Casimir bounds for Mn₁₁ as a ring of 11

All 11 sites are Mn²⁺ (s = 5/2). H = Σ J Sᵢ·Sⱼ over 11 bonds (model values, cm⁻¹):
J = 2 on 1–2, 1–11, 2–3, 3–4, 4–5, 5–6, 6–7, 7–8, 8–9, 9–10, 10–11
Bound E₀, the lowest of its 3.6×10⁸ energies, by splitting H into solvable pieces.

Bounds are rounded outwards (lower ones down, upper ones up). Gaps, the slack and its shares come from the printed numbers.

If H is a sum of pieces, E₀ is at least the sum of their lowest eigenvalues. S(A) sums the spins on the sites A, so S(A)² = Σ s(s+1) + 2Σ Sᵢ·Sⱼ. Two such spins of sizes a and b, coupled to c (written a ⊗ b → c), have S(A)·S(B) = [c(c+1) − a(a+1) − b(b+1)]/2. Images are under the 22 symmetries generated by (2 11)(3 10)(4 9)(5 8)(6 7) and (1 2 3 4 5 6 7 8 9 10 11).

Minimizing each bond, E₀ ≥ −11×2×(5/2)×(5/2 + 1) = −192.5. That would need S₁·S(2,11) = −2×8.75 = −17.5, below its minimum −15.

A star is a site with some of its neighbours. A linear program shares the couplings among stars:
  S₁·S(2,11) ≥ −(5/2)×(5 + 1) = −15 [11 images]
Pairs in several pieces get their full J: 2×1 = 2 on 1–2 (and pairs equivalent by symmetry). So E₀ ≥ −11×15 = −165.

Any state's mean energy bounds E₀ from above. A collinear state with 2, 4, 6, 8, 10 down frustrates 1–11 and gives −10×12.5 + 12.5 = −112.5. In a coupled state Sᵢ acts as gᵢS(A) (projection theorem), with g = 1 at first. Joining A to B adds the energy K times the product S(A)·S(B), where K = Σ J gᵢgⱼ over the bonds between them:
  Align S(1,10) to 5: g = 1/2.
  Align S(2,4) to 5: g = 1/2.
  Align S(7,9) to 5: g = 1/2.
  S(2,4) with S₃, 5 ⊗ 5/2 → 5/2: product (8.75 − 30 − 8.75)/2 = −15, K = 2×2×(1/2) = 2, energy −30; g scales by (30 − 15)/8.75 = 12/7 and −5/7.
  S(2,3,4) with S₆, 5/2 ⊗ 5/2 → 5: product (30 − 8.75 − 8.75)/2 = 6.25, K = 0, energy 0; g scales by 1/2 and 1/2.
  S(2,3,4,6) with S₅, 5 ⊗ 5/2 → 5/2: product (8.75 − 30 − 8.75)/2 = −15, K = 2×(3/7) + 2×(1/2) = 13/7, energy −195/7; g scales by (30 − 15)/8.75 = 12/7 and −5/7.
  S(1,10) with S₁₁, 5 ⊗ 5/2 → 5/2: product (8.75 − 30 − 8.75)/2 = −15, K = 2×2×(1/2) = 2, energy −30; g scales by (30 − 15)/8.75 = 12/7 and −5/7.
  S(1,10,11) with S(2…6), 5/2 ⊗ 5/2 → 3: product (12 − 8.75 − 8.75)/2 = −2.75, K = 2×(36/49)×(6/7) = 432/343, energy −1188/343; g scales by 1/2 and 1/2.
  S(1…6,10,11) with S₈, 3 ⊗ 5/2 → 11/2: product (35.75 − 12 − 8.75)/2 = 7.5, K = 0, energy 0; g scales by (12 + 7.5)/35.75 = 6/11 and 5/11.
  S(1…6,8,10,11) with S(7,9), 11/2 ⊗ 5 → 1/2: product (0.75 − 35.75 − 30)/2 = −32.5, K = 2×2×(18/77)×(1/2) + 2×2×(5/11)×(1/2) = 106/77, energy −3445/77.
So E₀ ≤ −2×30 − 195/7 − 1188/343 − 3445/77 < −136.06, with S = 1/2.

method | certified E₀ | relative gap to −154.44
11 bonds | ≥ −192.50 | 25%
+ 11 stars | ≥ −165.00 | 6.8%
+ mixtures of S(A)², S(B)², S(A)·S(B) on pairs, ≤ 6 connected sites, stars or bicliques (<0.1 s) | ≥ −165.00 | 6.8%
SDP, ⟨O†O⟩ ≥ 0 for O linear in the spins (5 moments, <0.1 s) | ≥ −184.71 | 20%
SDP, O quadratic (95 moments, 0.1 s) | ≥ −155.86 | 0.92%
collinear | ≤ −112.50 | 27%
coupled | ≤ −136.06 | 12%
matrix-product state (80 multiplets kept, S = 1/2, 4 s) | ≤ −154.44 | 0

Uncertified ⟨Sᵢ·Sⱼ⟩, averaged over images, in the matrix-product state (coupled state in brackets): −7.02 (−6.18) on 1–2. The last split's slack, −154.44 + 165 = 10.56, divides among its pieces by how far their means in that state (from unrounded correlations) exceed their minima:
piece | mean | minimum | share with images
S₁·S(2,11) | −14.04 | −15 | 100%